Three electrons in a box with a barrier, in one dimension

Three electrons (ħ = m = 1) move in the continuum between hard walls at x = ±6, in the potential v(x) = χ[−0.25, 0.25], where χ is 1 on its interval and 0 elsewhere. They have the softened Coulomb repulsion w(r) = 1/√(r² + 0.25). E is the lowest doublet, and E′ the lowest quartet.

Bounds, including those on w, one-electron levels and Onsager's cost, are rounded outwards (lower ones down, upper ones up). Gaps come from the printed numbers.

The lowest one-electron levels are:
orbital | free wavenumber | energy to first order in v | certified at least
1 | (1/12)π | 0.034 + 0.083 | 0.086
2 | (1/6)π | 0.137 + 0.0005 | 0.137
3 | (1/4)π | 0.308 + 0.082 | 0.384
4 | (1/3)π | 0.548 + 0.002 | 0.550
5 | (5/12)π | 0.857 + 0.080 | 0.938
Dropping w gives E ≥ 2 × 0.086 + 0.137 = 0.309, and w ≥ w(12) ≥ 0.083 for each of three pairs raises that to 0.558.

Onsager: w is positive definite, so the three electrons with countercharges 0.6, 0.6 and 0.6 at −3.75, 0 and 3.75 have energy ≥ 0, self-terms included. In place of their repulsion, v gains 0.6w(|x + 3.75|) + 0.6w(|x|) + 0.6w(|x − 3.75|), at a cost of ½(3 + 0.6² + 0.6² + 0.6²)w(0) + 0.72w(3.75) + 0.36w(7.5) ≤ 4.319. The new levels give E ≥ 2 × 0.999 + 1.049 − 4.319 = −1.272, worse than dropping w.

A preliminary trial state gives E ≤ 1.37. Bazley's inequality w ≥ P[P(w + c)⁻¹P]⁻¹P − c holds for any projection P and shift c > 0. If P keeps the orbital products with energy under the cutoff 1.37 + 3c, all others stay at or above 1.37, and a finite matrix gives the bound. Projected singly, the pairs in the orbitals (1,1,2), even or odd under exchange, would trade means for harmonic means:
pair | number | ⟨w⟩ | 1/⟨1/(w + 0.2)⟩ − 0.2
(1,1) even | 1 | 0.583 | 0.376
(1,2) odd | 1.5 | 0.556 − 0.339 ≈ 0.217 | 0.199
(1,2) even | 0.5 | 0.556 + 0.339 ≈ 0.895 | 0.666
First order is about 0.309 + 0.583 + 1.5 × 0.217 + 0.5 × 0.895 ≈ 1.665. The cutoff 1.97 keeps 49 doublets and gives 1.354. The best trial state's main configurations in the first eight orbitals have these uncertified weights.
orbitals | energy | in that matrix's lowest state | in the best trial state
(1,1,2) | 2 × 0.086 + 0.137 = 0.309 | 0.6490 | 0.6254
(1,2,3) | 0.086 + 0.137 + 0.384 = 0.607 | 0.0890 | 0.0901
(2,3,3) | 0.137 + 2 × 0.384 = 0.905 | 0.0796 | 0.0868
(1,1,4) | 2 × 0.086 + 0.550 = 0.722 | 0.0776 | 0.0778
(1,3,4) | 0.086 + 0.384 + 0.550 = 1.020 | 0.0402 | 0.0446
(1,2,5) | 0.086 + 0.137 + 0.938 = 1.161 | 0.0276 | 0.0311
(3,3,4) | 2 × 0.384 + 0.550 = 1.318 | 0.0116 | 0.0133
all others | – | 0.0254 | 0.0309

Rayleigh–Ritz gives upper bounds, and gaps are relative to w's effect, 1.05.
c | cutoff | states | lower | upper | gap | time
0.2 | 1.97 | 49 | 1.3549 | 1.3641 | 0.88% | 50 ms
0.7 | 3.47 | 128 | 1.3589 | 1.3615 | 0.25% | 60 ms
1.5 | 5.87 | 315 | 1.36021 | 1.36092 | 0.068% | 0.11 s
3 | 10.37 | 786 | 1.36059 | 1.36076 | 0.016% | 0.32 s
So 1.36059 ≤ E ≤ 1.36076. The trial state has ⟨Σw⟩ ≈ 0.837 and largest natural occupations 1.612, 0.983, 0.337, 0.051.

The same method encloses the other state.
state | bound without w | main orbitals and weight | lower | upper | minus E
lowest quartet | 0.607 | (1,2,3), 91% | 1.410726 | 1.410754 | [0.049966, 0.050164]

Other repulsions give:
w | E | E′ − E
0.1/√(r² + 0.25) | [0.44147, 0.44151] | [0.25259, 0.25266]
0.25/√(r² + 0.25) | [0.62561, 0.62574] | [0.19453, 0.19470]
0.5/√(r² + 0.25) | [0.90005, 0.90065] | [0.12319, 0.12383]
1.5/√(r² + 0.25) | [1.75479, 1.75499] | [0.02211, 0.02243]